Proving Temple's hypothesis for ¹Σ⁺, ³Σ⁺ and ³Π in LiHe₂H⁶⁺ (line with spacings R, 2R/3 and R, R = 1.25 bohr)

Two electrons move in the continuum around fixed nuclei: He(1), Li, He(2) and H lie on a line in that order, with spacings R, 2R/3 and R, where R = 1.25. In atomic units Ĥ = h₁ + h₂ + 1/r₁₂, with h = −∇²/2 − 2/r_He(1) − 3/r_Li − 2/r_He(2) − 1/r_H. Energies omit the nuclear repulsion, 6/0.8333 + 2/1.25 + 6/1.25 + 3/2.0833 + 4/2.0833 + 2/3.3333 ≈ 17.560. The point group is C∞v, of whose rotations about the z axis only multiples of 45° are used to sort the states. In each of the sectors ¹Σ⁺ (totally symmetric), ³Σ⁺ and ³Π (transforming like x), the levels are E₀ ≤ E₁ ≤ …, with each multiplet counted once. How much repulsion must a bound on E₁ keep for Temple's inequality to bound E₀?

Bounds are rounded outwards (lower ones and ρ down, upper ones up). Gaps and widths come from the printed numbers, and the gaps are rounded up.

For a normalized ψ of K symmetrized correlated Gaussians, λ = ⟨Ĥ⟩ is an upper bound and r = (Ĥ − λ)ψ is the residual. If λ < ρ ≤ E₁, then (Ĥ − E₀)(Ĥ − ρ) ≥ 0, which gives Temple's E₀ ≥ λ − ‖r‖²/(ρ − λ). Even with half its kinetic energy, h is certified to stay above −14.8. So with T the electrons' kinetic energy and any s > 0, Ĥ + c ≥ (T + s)/2 for c = 29.6 + s/2. Dividing the product by Ĥ + c discounts the residual's short wavelengths, and gives the weighted bound E₀ ≥ λ − μ(ρ + c)/(ρ − λ) for a certified μ ≥ 2⟨r|(T + s)⁻¹|r⟩. Both norms are rounded up far enough to cover the rounding of λ.

The states of h below −2.24 are counted by the eigenvalues above 1 of its Birman–Schwinger kernel. Expanding that in 1540 Sturmians, with a bound on the rest, shows that eigenvalue number 16 is at most 0.957, so there are only 15: 7×σ + 3×π + δ. Gaussian orbitals |i⟩ approximate those, and 4×σ + 2×π more, marked °, allow for correlation. Bounds on their residuals prove h ≥ Σ eᵢ|i⟩⟨i| − 2.24(1 − P), where P projects on all 23. These are the main ones used below, with their radius about the centre of charge, their mean inverse distance from each kind of centre (which shows where they sit) and their e:

orbital | √⟨r²⟩ | ⟨1/r_He(1)⟩ | ⟨1/r_Li⟩ | ⟨1/r_He(2)⟩ | ⟨1/r_H⟩ | e
1σ | 0.577 | 0.76 | 2.91 | 1.44 | 0.52 | −9.101
2σ | 1.08 | 1.02 | 1.21 | 1.74 | 0.64 | −6.163
3σ | 1.42 | 1.69 | 1.18 | 0.94 | 0.51 | −5.173
1π | 1.20 | 0.64 | 1.07 | 0.91 | 0.49 | −4.374
4σ | 1.8 | 0.65 | 0.73 | 0.94 | 0.80 | −3.521
5σ | 1.8 | 0.48 | 0.80 | 0.73 | 0.98 | −3.352
2π | 1.7 | 0.68 | 0.69 | 0.70 | 0.51 | −3.095
6σ | 2.6 | 0.74 | 0.63 | 0.45 | 0.35 | −2.525
3π | 2.4 | 0.46 | 0.61 | 0.55 | 0.44 | −2.456
7σ | 2.2 | 0.64 | 0.57 | 0.61 | 0.52 | −2.334
4π° | 1.7 | 0.65 | 0.96 | 1.02 | 0.51 | −1.483
9σ° | 1.7 | 0.57 | 1.57 | 1.21 | 0.72 | −1.481
10σ° | 1.7 | 1.31 | 1.99 | 1.06 | 0.55 | −0.908
11σ° | 1.8 | 2.40 | 1.33 | 0.61 | 0.48 | −0.397

Without repulsion a configuration has its bare energy, the sum of its e. A state with an electron outside P is only known to lie above −9.101 − 2.24 = −11.341, a ceiling on every bound from these orbitals. Bazley's projection restores part of the repulsion: by Cauchy–Schwarz, 1/r₁₂ is at least the operator that is (Q r₁₂ Q)⁻¹ on a set Q of configurations and 0 elsewhere, so that replacement lowers every level. A bound is set either by an eigenvalue of the matrix inside Q or by something left outside. Q starts from the lowest two configurations. Each later step adds the lowest one outside if that holds the bound down, and otherwise the one that gains most at that step. The first few give a certificate: with their bare energies D on a diagonal and a rounded matrix M ≥ Q r₁₂ Q, completing squares in D + M⁻¹ − x leaves as many negative ones as there are eigenvalues below x. That is done with the exact M⁻¹ and shown rounded, without terms under 0.0005, and rounding M and x can leave it a little below the table's row for the same configurations. The conclusions use each table's last row, and not these short certificates. Each table also shows how far below λ the two bounds on E₀ fall with that ρ, rounded up.

¹Σ⁺ has 11·12/2 (σ⊗σ) + 5·6/2 (π⊗π) + 1·2/2 (δ⊗δ) = 82 configurations. With K = 256 (55 s), λ = −16.4905774, ‖r‖² = 0.443, s = 5, c = 32.1 and μ = 8.89×10⁻⁶.

added to Q | its bare energy | ρ set by | ρ | ρ − λ | Temple gap | weighted gap
nothing |  | 1σ 2σ | −15.264 | 1.2265774 | 0.362 | 0.0001221
(1σ)² | −9.101 − 9.101 = −18.202 | 1σ 2σ | −15.264 | 1.2265774 | 0.362 | 0.0001221
1σ 2σ | −9.101 − 6.163 = −15.264 | 1σ 3σ | −14.274 | 2.2165774 | 0.200 | 0.0000715
1σ 3σ | −9.101 − 5.173 = −14.274 | Q's matrix | −14.268 | 2.2225774 | 0.200 | 0.0000714
1σ 4σ | −9.101 − 3.521 = −12.622 | Q's matrix | −14.243 | 2.2475774 | 0.198 | 0.0000707
1σ 9σ° | −9.101 − 1.481 = −10.582 | Q's matrix | −14.225 | 2.2655774 | 0.196 | 0.0000702
1σ 5σ | −9.101 − 3.352 = −12.453 | Q's matrix | −14.204 | 2.2865774 | 0.194 | 0.0000696
all 82 |  | Q's matrix | −14.149 | 2.3415774 | 0.190 | 0.0000682

Dropping the repulsion already gives ρ > λ. For the first three, with x = −14.27:

rows of M | rows of M⁻¹, to four decimals | diagonal of D + M⁻¹ − x
0.732  −0.040  −0.211 | 1.4374  0.0922  0.2299 | −2.4946
−0.040  1.008  −0.154 | 0.0922  1.0152  0.1273 | 0.0212
−0.211  −0.154  1.381 | 0.2299  0.1273  0.7734 | 0.7694

The quadratic form is about −2.495(v₁ − 0.037v₂ − 0.092v₃)² + 0.791(v₃ + 0.172v₂)² + 0.0013v₂². Outside Q nothing is below 1σ 4σ at −12.622, so E₁ ≥ −14.27, against the table's −14.268.

³Σ⁺ has 11·10/2 (σ⊗σ) + 5·4/2 (π⊗π) = 65 configurations. With K = 256 (55 s), λ = −14.367179, ‖r‖² = 0.634, s = 5, c = 32.1 and μ = 2.83×10⁻⁵.

added to Q | its bare energy | ρ set by | ρ | ρ − λ | Temple gap | weighted gap
nothing |  | 1σ 3σ | −14.274 | 0.093179 | 6.81 | 0.005415
1σ 2σ | −9.101 − 6.163 = −15.264 | 1σ 3σ | −14.274 | 0.093179 | 6.81 | 0.005415
1σ 3σ | −9.101 − 5.173 = −14.274 | Q's matrix | −13.567 | 0.800179 | 0.793 | 0.000656
1σ 6σ | −9.101 − 2.525 = −11.626 | Q's matrix | −13.553 | 0.814179 | 0.779 | 0.000645
1σ 10σ° | −9.101 − 0.908 = −10.009 | Q's matrix | −13.542 | 0.825179 | 0.769 | 0.000637
2σ 4σ | −6.163 − 3.521 = −9.684 | Q's matrix | −13.537 | 0.830179 | 0.764 | 0.000633
1σ 11σ° | −9.101 − 0.397 = −9.498 | Q's matrix | −13.533 | 0.834179 | 0.761 | 0.000630
all 65 |  | Q's matrix | −13.506 | 0.861179 | 0.737 | 0.000612

Dropping the repulsion already gives ρ > λ. For the first three, with x = −13.554:

rows of M | rows of M⁻¹, to four decimals | diagonal of D + M⁻¹ − x
1.257  −0.113  0.069 | 0.8018  0.0600  −0.0154 | −0.9082
−0.113  1.434  −0.298 | 0.0600  0.7200  0.0863 | 0.0000
0.069  −0.298  2.439 | −0.0154  0.0863  0.4210 | 2.3490

The quadratic form is about 2.349(v₃ − 0.007v₁ + 0.037v₂)² − 0.908(v₁ − 0.067v₂)² + 0.0009v₂². Outside Q nothing is below 1σ 4σ at −12.622, so E₁ ≥ −13.554, against the table's −13.553.

³Π has 11·5 (σ⊗π) + 5·1 (π⊗δ) = 60 configurations. With K = 256 (84 s), λ = −12.602525, ‖r‖² = 0.421, s = 10, c = 34.6 and μ = 3.89×10⁻⁵. This ψ also reaches ³Φ, which Bazley's bound puts above −11.341.

added to Q | its bare energy | ρ set by | ρ | ρ − λ | Temple gap | weighted gap
nothing |  | 1σ 2π | −12.196 | 0.406525 | 1.04 | 0.002144
1σ 1π | −9.101 − 4.374 = −13.475 | 1σ 2π | −12.196 | 0.406525 | 1.04 | 0.002144
1σ 2π | −9.101 − 3.095 = −12.196 | Q's matrix | −11.619 | 0.983525 | 0.429 | 0.000909
1σ 4π° | −9.101 − 1.483 = −10.584 | Q's matrix | −11.587 | 1.015525 | 0.415 | 0.000882
2σ 3π | −6.163 − 2.456 = −8.619 | Q's matrix | −11.585 | 1.017525 | 0.414 | 0.000880
1π 7σ | −4.374 − 2.334 = −6.708 | Q's matrix | −11.584 | 1.018525 | 0.414 | 0.000880
2σ 1π | −6.163 − 4.374 = −10.537 | Q's matrix | −11.583 | 1.019525 | 0.413 | 0.000879
all 60 |  | Q's matrix | −11.578 | 1.024525 | 0.411 | 0.000875

Dropping the repulsion already gives ρ > λ. For the first three, with x = −11.588:

rows of M | rows of M⁻¹, to four decimals | diagonal of D + M⁻¹ − x
1.294  −0.012  0.011 | 0.7729  0.0042  −0.0041 | −1.1141
−0.012  1.731  −0.479 | 0.0042  0.6311  0.1928 | 0.0231
0.011  −0.479  1.568 | −0.0041  0.1928  0.6967 | 1.7007

The quadratic form is about 1.701(v₃ − 0.002v₁ + 0.113v₂)² − 1.114(v₁ − 0.004v₂)² + 0.0012v₂². Outside Q nothing is below 1σ 3π at −11.557, so E₁ ≥ −11.588, against the table's −11.587.

Below, E₀ is enclosed by λ and the smallest gap. Separate Ritz calculations bound E₁ from above. The width of E₀'s enclosure is given relative to the ionization energy (the ion's ground energy, from a separate trial function, less this level's upper bound: −9.100 + 16.490 = 7.390 for ¹Σ⁺, −9.100 + 14.367 = 5.267 for ³Σ⁺, −9.100 + 12.602 = 3.502 for ³Π).

sector | leading configurations of E₀ → E₁ (uncertified) | E₀ | width | E₁ | E₁ − E₀
¹Σ⁺ | (1σ)² (97%) → 1σ 2σ (91%) | [−16.4906456, −16.4905774] | 0.00092% | [−14.149, −14.078] | [2.341, 2.413]
³Σ⁺ | 1σ 2σ (98%) → 1σ 3σ (98%) | [−14.367791, −14.367179] | 0.012% | [−13.506, −13.482] | [0.861, 0.886]
³Π | 1σ 1π (98%) → 1σ 2π (99%) | [−12.603400, −12.602525] | 0.025% | [−11.578, −11.544] | [1.024, 1.060]

The lowest triplet is ³Σ⁺, as the same methods give ³Π ≥ −12.603400 and at least −11.341 in every other sector.